Casimir bounds for a Heisenberg magnet on an open chain of seven sites

Site i has spin sᵢ and spin vector Sᵢ (ħ = 1). Enclose the lowest eigenvalue E₀ of
  (a) H = 4S₁·S₂ + 4S₂·S₃ + 5S₃·S₄ + 5S₄·S₅ + 4S₅·S₆ + 4S₆·S₇, with all spins 1/2
  (b) H = S₁·S₂ + 3S₂·S₃ + S₃·S₄ + S₄·S₅ + 3S₅·S₆ + S₆·S₇, with spin 3/2 on sites 1, 4 and 7; 1/2 on sites 2, 3, 5 and 6
  (c) H = S₁·S₂ + 3S₂·S₃ + 3S₃·S₄ + 3S₄·S₅ + 3S₅·S₆ + S₆·S₇, with spin 3/2 on sites 1, 2, 3, 5, 6 and 7; 1/2 on site 4

Bounds are rounded outwards (lower ones down, upper ones up). Percentages come from the rounded numbers as printed.

(a) Giving each term its own lowest eigenvalue, E₀ ≥ −39/2. Larger blocks can do better, and the addition of angular momenta solves some of them.

If the spins of two groups of sites add up to p ≥ q, the scalar product of their spin vectors is at least −q(p + 1). Allowing stars (a site with some of its neighbours), write H as the sum of the left sides in
  4S₂·(S₁ + S₃) ≥ −4·(1/2)·2 = −4
  5S₄·(S₃ + S₅) ≥ −5·(1/2)·2 = −5
  4S₆·(S₅ + S₇) ≥ −4
So E₀ ≥ −13.

For an upper bound, take a + b − c − d, where a = (1,2)(3,4)(5,6), b = (1,2)(4,5)(6,7), c = (2,3)(4,5)(6,7), d = (1,2)(3,4)(6,7) are products of singlets (↑↓ − ↓↑)/√2, with the free spin up. Between two of them, Sᵢ·Sⱼ is −3/4 or 3/4 times the overlap if their bonds link i to j in an odd or even number of steps, and otherwise 0. So
  ⟨a|H|a⟩ = (3/4)(−4 − 5 − 4) = −39/4
  ⟨a|b⟩ = 1/4, ⟨a|H|b⟩ = (3/16)(−4 − 5 − 5 − 4 − 4) = −33/8
  ⟨a|c⟩ = −1/8, ⟨a|H|c⟩ = (−3/32)(−4 − 4 − 5 − 5 − 4 − 4) = 39/16
  ⟨a|d⟩ = −1/2, ⟨a|H|d⟩ = (−3/8)(−4 − 5 − 4 − 4) = 51/8
  ⟨b|H|b⟩ = (3/4)(−4 − 5 − 4) = −39/4
  ⟨b|c⟩ = −1/2, ⟨b|H|c⟩ = (−3/8)(−4 − 4 − 5 − 4) = 51/8
  ⟨b|d⟩ = −1/2, ⟨b|H|d⟩ = (−3/8)(−4 − 5 − 5 − 4) = 27/4
  ⟨c|H|c⟩ = (3/4)(−4 − 5 − 4) = −39/4
  ⟨c|d⟩ = 1/4, ⟨c|H|d⟩ = (3/16)(−4 − 4 − 5 − 5 − 4) = −33/8
  ⟨d|H|d⟩ = (3/4)(−4 − 5 − 4) = −39/4
and ⟨H⟩ = [−39/4 + 2·(−33/8) − 2·(39/16) − 2·(51/8) − 39/4 − 2·(51/8) − 2·(27/4) − 39/4 + 2·(−33/8) − 39/4]/[1 + 2·(1/4) − 2·(−1/8) − 2·(−1/2) + 1 − 2·(−1/2) − 2·(−1/2) + 1 + 2·(1/4) + 1] = −265/22 ≤ −12.0454.

Hence −13 ≤ E₀ ≤ −12.0454, a gap of 7.9% of the trial energy's depth below the spectrum's mean (at 0). Numerically (uncertified) E₀ ≈ −12.2776, so the lower bound has 76% of the slack.

(b) Term by term, E₀ ≥ −19/2.

Allowing stars, write H as the sum of the left sides in
  S₂·S₃ ≥ −(1/2)·(3/2) = −3/4
  S₅·S₆ ≥ −3/4
  S₂·(S₁ + S₃) ≥ −(1/2)·3 = −3/2
  S₃·(S₂ + S₄) ≥ −3/2
  S₅·(S₄ + S₆) ≥ −3/2
  S₆·(S₅ + S₇) ≥ −3/2
The shared terms add up: 1 + 1 + 1 = 3 for S₂·S₃, S₅·S₆. So E₀ ≥ −15/2 = −7.5.

For an upper bound, take the state with
  S₁ + S₃ (spin 2) and S₂ coupled to spin 3/2 up, with scalar product −3/2 and ⟨S₁ᶻ⟩ = 27/20, ⟨S₂ᶻ⟩ = −3/10, ⟨S₃ᶻ⟩ = 9/20
  S₅ + S₇ (spin 2) and S₆ coupled to spin 3/2 up, with scalar product −3/2 and ⟨S₅ᶻ⟩ = 9/20, ⟨S₆ᶻ⟩ = −3/10, ⟨S₇ᶻ⟩ = 27/20
  S₄ᶻ = −3/2
In a group of sites at its largest spin p, Sᵢ acts as sᵢ/p times the group's spin, and an inner bond gives sᵢsⱼ. The moments follow from a rule: if spins p and q are coupled to total spin S with Sᶻ = S, the first has the mean z component [S(S+1) + p(p+1) − q(q+1)]/(2S + 2). A bond between separate factors of the state gives ⟨Sᵢᶻ⟩⟨Sⱼᶻ⟩. This gives ⟨H⟩ = −9/8 + 3·(−3/8) + (9/20)·(−3/2) + (−3/2)·(9/20) + 3·(−3/8) − 9/8 = −5.85.

Hence −7.5 ≤ E₀ ≤ −5.85, a gap of 28% of the trial energy's depth below the spectrum's mean (at 0). Numerically E₀ ≈ −6.6887, so the upper bound has 51% of the slack.

(c) Term by term, E₀ ≥ −75/2.

Allowing stars, write H as the sum of the left sides in
  S₂·(S₁ + S₃) ≥ −(3/2)·4 = −6
  2S₃·(S₂ + S₄) ≥ −2·(3/2)·3 = −9
  S₄·(S₃ + S₅) ≥ −(1/2)·4 = −2
  2S₅·(S₄ + S₆) ≥ −9
  S₆·(S₅ + S₇) ≥ −6
Here 1 + 2 = 3 for S₂·S₃, S₄·S₅; 2 + 1 = 3 for S₃·S₄, S₅·S₆. So E₀ ≥ −32.

For an upper bound, take the state with
  S₁ + S₃ (spin 3) and S₂ + S₄ (spin 2) coupled to spin 1 up, with scalar product −8 and ⟨S₁ᶻ⟩ = ⟨S₃ᶻ⟩ = 1, ⟨S₂ᶻ⟩ = −3/4, ⟨S₄ᶻ⟩ = −1/4
  S₅ + S₇ (spin 3) and S₆ coupled to spin 3/2 up, with scalar product −6 and ⟨S₅ᶻ⟩ = ⟨S₇ᶻ⟩ = 6/5, ⟨S₆ᶻ⟩ = −9/10
This gives ⟨H⟩ = −3 + 3·(−3) + 3·(−1) + 3·(−1/4)·(6/5) + 3·(−3) − 3 = −279/10 = −27.9.

Hence −32 ≤ E₀ ≤ −27.9, a gap of 15% of the trial energy's depth below the spectrum's mean (at 0). Numerically E₀ ≈ −30.0718, so the upper bound has 53% of the slack.